Interstitial ordering on the stacked triangular lattice, with V₁, V₂ and W

The infinite stacked triangular lattice consists of the integer points (x, y, z), with metric R² = x² + xy + y² + 2z². Each site has an occupation n = 0 or 1, and H = Σ V nᵢnⱼ + Σ W nᵢnⱼnₖ, counting each pair once, with couplings labelled by symmetry class. The particles model guest atoms in the galleries of a layered host, ignoring any lower symmetry of the host. W acts on every image of the triangle (0,0,0), (1,0,0), (1,1,0) (6 per site).

class | R² | example | pairs per site
1 | 1 | (0,0,0) to (1,0,0) | 3
2 | 2 | (0,0,0) to (0,0,1) | 1

Bound the least energy per site E₀ at each filling θ from 0 to 1, for (V₁, V₂, W) = (8, 1, −2), (10, −5, −1), (8, 4, 1), (6, 7, 1) and (−10, 1, −1).

With spatial averages θ = ⟨n⟩, P = ⟨nᵢnⱼ⟩ and T = ⟨nᵢnⱼnₖ⟩, the energy per site is E = 3V₁P₁ + V₂P₂ + 6WT. An inequality that holds in every state of a small cluster can be averaged over all the cluster's symmetry images. That makes it a linear constraint on these moments in any configuration, periodic or not. Below, a, b, c, … are the values on a cluster's sites, in order, and brackets give the classes of their pairs. Coexisting domains of two structures attain the chord between their points (θ, E). Kanamori's method proves a chord to be E₀ by writing E minus the chord as a sum of nonnegative terms.

For (8, 1, −2), E = 24P₁ + P₂ − 12T. A search of periodic cells suggests these structures, with moments (θ, P₁, P₂, T):
I: the empty lattice; (0, 0, 0, 0); E = 0
II: particles only where x − y − z ≡ 0 mod 3 (3-site cell); (1/3, 0, 0, 0); E = 0
III: particles only where 2x − 2y + 3z ≡ 0, 1, 2 mod 6 (6-site cell); (1/2, 1/6, 0, 1/6); E = 2
IV: vacancies only where x − y − z ≡ 0 mod 3 (3-site cell); (2/3, 1/3, 1/3, 1/3); E = 13/3
V: the full lattice; (1, 1, 1, 1); E = 13

On the triangle a (0,0,0), b (1,0,0), c (1,1,0) [ab, bc in class 1; abc in T], ⟨ab(1−c) + bc(1−a)⟩ = 2P₁ − 2T, so L₁ = P₁ − T ≥ 0.
Chord I–II is exact, as E = 12L₁ + 12P₁ + P₂ ≥ 0.
On the equilateral triangle a (0,0,0), b (1,0,0), c (0,1,0) [all pairs in class 1], the integer N = a+b+c has ⟨N⟩ = 3θ and ⟨N²⟩ = 3θ + 6P₁, so (N−1)(N−2) ≥ 0 gives L₂ = 1 − 3θ + 3P₁ ≥ 0.
Chord II–III is exact, as E − (12θ − 4) = 12L₁ + 4L₂ + P₂ ≥ 0.
On (0,0,0), (0,0,1) [in class 2], L₃ = ⟨(1−a)(1−b)⟩ = 1 − 2θ + P₂ ≥ 0.
Chord III–IV is exact, as E − (14θ − 5) = 12L₁ + 4L₂ + L₃ ≥ 0.
On (0,0,0), (1,0,0) [in class 1], L₄ = ⟨(1−a)(1−b)⟩ = 1 − 2θ + P₁ ≥ 0.
Chord IV–V is exact, as E − (26θ − 13) = 12L₁ + L₃ + 12L₄ ≥ 0.

So at chemical potential μ the ground state has θ = 1/3 for 0 < μ < 12, θ = 1/2 for 12 < μ < 14 and θ = 2/3 for 14 < μ < 26. A linear program at fixed θ also bounds E₀, starting from the range that the one-site moment leaves each term alone (Fréchet's inequalities). The table gives its bound at the θ of II, III and IV as larger clusters are admitted, and the worst gap there, relative to the 29/9 by which IV beats a random arrangement with the same θ, which has E = 68/9.

θ | 1/3 | 1/2 | 2/3 | gap
each term alone (Fréchet) | −4 | −6 | 1/3 | 248%
plus L on ≤ 3 sites | 0 | 2 | 13/3 | 0

For (10, −5, −1), E = 30P₁ − 5P₂ − 6T. The candidates are:
I: θ = 0, E = 0
VI: particles only where x − y ≡ 0 mod 3 (3-site cell); (1/3, 0, 1/3, 0); E = −5/3
VII: vacancies only where x − y ≡ 0 mod 3 (3-site cell); (2/3, 1/3, 2/3, 1/3); E = 14/3
V: θ = 1, E = 19

On the sites of L₃, L₅ = ⟨b(1−a)⟩ = θ − P₂ ≥ 0.
Chord I–VI is exact, as E + 5θ = 6L₁ + 5L₅ + 24P₁ ≥ 0.
Chord VI–VII is exact, as E − (19θ − 8) = 6L₁ + 8L₂ + 5L₅ ≥ 0.
Chord VII–V is exact, as E − (43θ − 24) = 6L₁ + 24L₄ + 5L₅ ≥ 0.
So θ = 1/3 for −5 < μ < 19 and θ = 2/3 for 19 < μ < 43. At θ = 2/3 the linear program's bound, with Fréchet's inequalities always kept, drops from 14/3 to 8/3 without L₁. No other single L matters there.

For (8, 4, 1), E = 24P₁ + 4P₂ + 6T. The candidates are:
I: θ = 0, E = 0
II: θ = 1/3, E = 0
VIII: particles only where y + z ≡ 0 mod 2 (2-site cell); (1/2, 1/6, 0, 0); E = 4
IV: θ = 2/3, E = 34/3
IX: vacancies only at (0,0,0), with periods (1,0,1), (1,0,−1), (0,2,0) (4-site cell); (3/4, 1/2, 1/2, 1/4); E = 31/2
V: θ = 1, E = 34

Chord I–II is exact, as E = 24P₁ + 4P₂ + 6T ≥ 0.
Chord II–VIII is exact, as E − (24θ − 8) = 8L₂ + 4P₂ + 6T ≥ 0.
On the rhombus a (0,0,0), b (1,0,0), c (0,1,0), d (1,1,0), add these lines, whose means follow the arrows:
  −2(a + d) − 3(b + c) → −10θ
  2bc + ab + ac + bd + cd → 6P₁
  abd + acd → 2T
Over 2⁴ states the least sum is −4, so L₆ = 2 − 5θ + 3P₁ + T ≥ 0.
Chord VIII–IV is exact, as E − (44θ − 18) = 2L₂ + 4L₃ + 6L₆ ≥ 0.
Chord IV–IX is exact, as E − (50θ − 22) = 4L₃ + 6L₄ + 6L₆ ≥ 0.
On the sites of L₁, L₇ = ⟨b(1−a)(1−c)⟩ = θ − 2P₁ + T ≥ 0.
Chord IX–V is exact, as E − (74θ − 40) = 4L₃ + 36L₄ + 6L₇ ≥ 0.
So θ = 1/3 for 0 < μ < 24, θ = 1/2 for 24 < μ < 44, θ = 2/3 for 44 < μ < 50 and θ = 3/4 for 50 < μ < 74. At θ = 1/2 the linear program's bound drops from 4 to 15/4 without L₂. No other single L matters there.

For (6, 7, 1), E = 18P₁ + 7P₂ + 6T. The candidates are:
I: θ = 0, E = 0
II: θ = 1/3, E = 0
VIII: θ = 1/2, E = 3
IX: θ = 3/4, E = 14
V: θ = 1, E = 31

Chord I–II is exact, as E = 18P₁ + 7P₂ + 6T ≥ 0.
Chord II–VIII is exact, as E − (18θ − 6) = 6L₂ + 7P₂ + 6T ≥ 0.
Chord VIII–IX is exact, as E − (44θ − 19) = 7L₃ + 6L₆ ≥ 0.
Chord IX–V is exact, as E − (68θ − 37) = 7L₃ + 30L₄ + 6L₇ ≥ 0.
So θ = 1/3 for 0 < μ < 18, θ = 1/2 for 18 < μ < 44 and θ = 3/4 for 44 < μ < 68.

For (−10, 1, −1), E = −30P₁ + P₂ − 6T. The candidates are:
I: θ = 0, E = 0
X: particles only where z ≡ 0 mod 2 (2-site cell); (1/2, 1/2, 0, 1/2); E = −18
V: θ = 1, E = −35

Chord I–X is exact, as E + 36θ = 42L₁ + 36L₇ + P₂ ≥ 0.
Chord X–V is exact, as E − (−34θ − 1) = 42L₁ + L₃ + 36L₇ ≥ 0.
So θ = 1/2 for −36 < μ < −34.

The searches whose results were kept took 1 s.